Building a superpotential for the isochrone potential, one function at a time

In the continuum in three dimensions, H = −½∇² + V(r) (ħ = 1, unit mass), with V(r) = −100/(1 + √(1 + r²)). Bound the lowest level E with ℓ = 0 and with ℓ = 1 by factorizing H. Errors are relative to the binding energy.

Bounds are rounded outwards (lower ones down, upper ones up). Errors come from the printed numbers, unless stated otherwise.

For ℓ = 0 and any φ(r), let A = d/dr − 1/r + φ. On reduced radial functions H = ½A†A + L, where L = V + ½(φ′ + 2φ/r − φ²), so E ≥ inf L (Barta), as A†A ≥ 0. If the solution of Au = 0 has a finite norm and energy, it gives the upper bound ⟨L⟩. Maximizing inf L is a convex problem. Of 27 candidate terms, each step adds the one that does best and can be rounded and proved in interval arithmetic, with near ties going to the shorter formula. A few of the others, picked by rank, are compared with it, using unrounded and uncertified optima. The tables give each step's bounds, L at a few radii, and the time to round and prove the lower bound. Errors are measured from the middle of the node count's interval.

1. Alone, r/(4 + r²) leaves an error of 0.15%. Using r e^(−0.25r²) instead would make it 1.5 times as large, and using r/√(1 + r²) instead would make it 4.2 times as large. With φ = 17.8r/(4 + r²), L = −100/(1 + √(1 + r²)) + 26.7/(4 + r²) − 176.22r²/(4 + r²)² ≥ −43.378, tightest at r ≈ 0.61. Here u = r (4 + r²)^(−8.9).
2. Adding r/√(4 + r²) removes 62% of the error. That gain would be 80% as large with r e^(−r²), under 1% with 1/√r and under 1% with a constant. With φ = 12r/(4 + r²) + 2.882r/√(4 + r²), L = 4.323/√(4 + r²) − 100/(1 + √(1 + r²)) + 18/(4 + r²) − 4.152962r²/(4 + r²) − 36.025r²/(4 + r²)^(3/2) − 84r²/(4 + r²)² ≥ −43.339, tightest at r ≈ 0 and 0.80. Here u = r (4 + r²)⁻⁶ exp(−2.882√(4 + r²)).
3. Adding r/√(1 + r²) removes 95% of the error. That gain would be 97% as large with r/(1 + r²), 47% with e^(−0.5r) and 29% with 1/r. With φ = 1.3r/(4 + r²) + 5.88r/√(4 + r²) + 1.193r/√(1 + r²), φ′ = −1.3(2 + r)(r − 2)/(4 + r²)² + 23.52/(4 + r²)^(3/2) + 1.193/(1 + r²)^(3/2) and L ≥ −43.3162, tightest at r ≈ 0.42.

A validated node count gives −43.3151154 < E < −43.3151153.
step | lower | error | upper | error | L(0.09) | L(0.31) | L(0.54) | L(0.82) | L(1) | time
1 | −43.378 | 0.15% | −43.3108 | 0.010% | −43.326 | −43.344 | −43.374 | −43.320 | −43.130 | 20 ms
2 | −43.339 | 0.055% | −43.31473 | 0.00089% | −43.336 | −43.319 | −43.319 | −43.338 | −43.301 | 60 ms
3 | −43.3162 | 0.0025% | −43.3151129 | 5.7×10⁻⁶% | −43.3134 | −43.3158 | −43.3157 | −43.3155 | −43.3158 | 0.2 s

Refitting without one term multiplies the final unrounded error by 2.4 (r/(4 + r²)), 40 (r/√(4 + r²)) and 23 (r/√(1 + r²)). At step 3 the dual optimum (uncertified), the lowest-energy distribution that these terms can't rule out, puts probabilities 0.726 and 0.274 at r ≈ 0.430 and 0.943. Its ⟨r⟩ ≈ 0.571 and ⟨V⟩ ≈ −46.3 compare with the true 0.564 and −46.3.

For ℓ = 1, L = V + ½(φ′ + 4φ/r − φ²).

1. Alone, r/(4 + r²) leaves an error of 0.35%. Using r e^(−0.25r²) instead would make it 1.6 times as large, and using r/√(1 + r²) instead would make it 2.7 times as large. With φ = 17r/(4 + r²), L = −100/(1 + √(1 + r²)) + 42.5/(4 + r²) − 161.5r²/(4 + r²)² ≥ −39.5, tightest at r ≈ 0.74. Here u = r² (4 + r²)^(−17/2).
2. Adding r/√(4 + r²) removes 67% of the error. That gain would be 84% as large with r e^(−0.25r²). With φ = 11r/(4 + r²) + 2.98r/√(4 + r²), L = 7.45/√(4 + r²) − 100/(1 + √(1 + r²)) + 27.5/(4 + r²) − 4.4402r²/(4 + r²) − 34.27r²/(4 + r²)^(3/2) − 71.5r²/(4 + r²)² ≥ −39.407, tightest at r ≈ 0.94. Here u = r² (4 + r²)^(−11/2) exp(−2.98√(4 + r²)).
3. Adding r/√(1 + r²) removes 96% of the error. That gain would be 98% as large with r/(1 + r²). With φ = 0.4r/(4 + r²) + 5.79r/√(4 + r²) + 1.2663r/√(1 + r²), φ′ = −0.4(2 + r)(r − 2)/(4 + r²)² + 23.16/(4 + r²)^(3/2) + 1.2663/(1 + r²)^(3/2) and L ≥ −39.3628, tightest at r ≈ 0.59 and 1.1.

A validated node count gives −39.3610933 < E < −39.3610931.
step | lower | error | upper | error | L(0.2) | L(0.51) | L(0.77) | L(1.1) | L(2) | time
1 | −39.5 | 0.35% | −39.344 | 0.043% | −39.39 | −39.45 | −39.49 | −39.26 | −35.68 | 20 ms
2 | −39.407 | 0.12% | −39.3597 | 0.0035% | −39.384 | −39.358 | −39.390 | −39.379 | −37.58 | 60 ms
3 | −39.3628 | 0.0043% | −39.3610891 | 0.000010% | −39.3519 | −39.3623 | −39.3617 | −39.3627 | −39.194 | 0.1 s

At step 3 the dual optimum (uncertified), the lowest-energy distribution that these terms can't rule out, puts probabilities 0.643 and 0.357 at r ≈ 0.598 and 1.14. Its ⟨r⟩ ≈ 0.791 and ⟨V⟩ ≈ −43.9 compare with the true 0.789 and −43.9.

These factorizations alone put the excitation energy between 3.9523 and 3.9552.